Building the Kantorovich potential of three electrons on 6 sites of a triangular lattice

A finite lattice model has three electrons, at most two per site. Along two unit vectors at 60°, the sites are A (3,0), B (1,1), C (2,1), D (3,1), E (0,2), F (2,2):

      A
   B C D
  E   F

The Coulomb pair energy 60/r is rounded to w = 60, 35, 30, 23 at squared distances r² = 1, 3, 4, 7. A pair on one site has w = 120. The mean occupations are ρ = A 0.8, B 0.2, C 0.4, D 0.6, E 0.7, F 0.3. A plan is a mixture of configurations (lists of occupied sites) with these means, and V is the least mean repulsion of any plan. No quantum state with these occupations has less.

The pair energies are
    A   B   C   D   E   F
A 120  35  60  60  23  35
B     120  60  30  60  35
C         120  60  35  60
D             120  23  60
E                 120  30
F                     120

Given any potential u on the sites, call a configuration's repulsion minus its sum of u its net energy. If c is the lowest of the 50 net energies, averaging gives V ≥ c + Σ u_i ρ_i. Start from the Fermi–Amaldi potential, 2/3 of Σ_j w_ij ρ_j, rounded: u = A 126, B 98, C 124, D 123, E 101, F 101. The lowest is ADE, with c = 106 − 126 − 123 − 101 = −244, so V ≥ −244 + 344.8 = 100.8.

If every lowest configuration has at most k electrons in a set S, but ρ(S) > k, raising u on S by δ gains δ(ρ(S) − k), until a fuller configuration ties. Each step scans many sets for an S with a large gain. It lists the configurations that are lowest, then one that ties with them soonest and its present net energy.
1. S = BCDF has ρ = 1.5 but gets 1 from ADE. CDE has 2 there, at 118 − 124 − 123 − 101 = −230, so δ = 14. Now u = (126, 112, 138, 137, 101, 115), c = −258, V ≥ 107.8.
2. S = ACDF has ρ = 2.1 but gets 2 from ADE, CDE. ACF has 3 there, at 155 − 126 − 138 − 115 = −224, so δ = 34. Now u = (160, 112, 172, 171, 101, 149), c = −326, V ≥ 111.2.
3. S = B has ρ = 0.2 but gets none from ACF, ADE, CDE. ABD has 1 there, at 125 − 160 − 112 − 171 = −318, so δ = 8. Now u = (160, 120, 172, 171, 101, 149), c = −326, V ≥ 112.8.
4. S = ABCE has ρ = 2.1 but gets 2 from ABD, ACF, ADE, CDE. ACE has 3 there, at 118 − 160 − 172 − 101 = −315, so δ = 11. Now u = (171, 131, 183, 171, 112, 149), c = −348, V ≥ 113.9.
5. S = BEF has ρ = 1.2 but gets 1 from ABD, ACE, ACF, ADE, CDE. ABF has 2 there, at 105 − 171 − 131 − 149 = −346, so δ = 2. Now u = (171, 133, 183, 171, 114, 151), c = −350, V ≥ 114.3.

The lowest configurations can now be mixed into ρ, and such a plan attains the bound:
probability | configuration | repulsion | sum of u
0.4 | ADE | 60 + 23 + 23 = 106 | 456
0.2 | ABF | 35 + 35 + 35 = 105 | 455
0.2 | CDE | 60 + 35 + 23 = 118 | 468
0.1 | ACE | 60 + 23 + 35 = 118 | 468
0.1 | ACF | 60 + 35 + 60 = 155 | 505
Hence V = 0.4·106 + 0.2·105 + 0.2·118 + 0.1·118 + 0.1·155 = 114.3, which is 144.44 below the mean field, ½Σ_ij w_ij ρ_i ρ_j = 258.74. Relative to that 144.44, the gap was 9.3% initially, 4.5% after step 1, 1.0% after step 3 and 0.28% after step 4.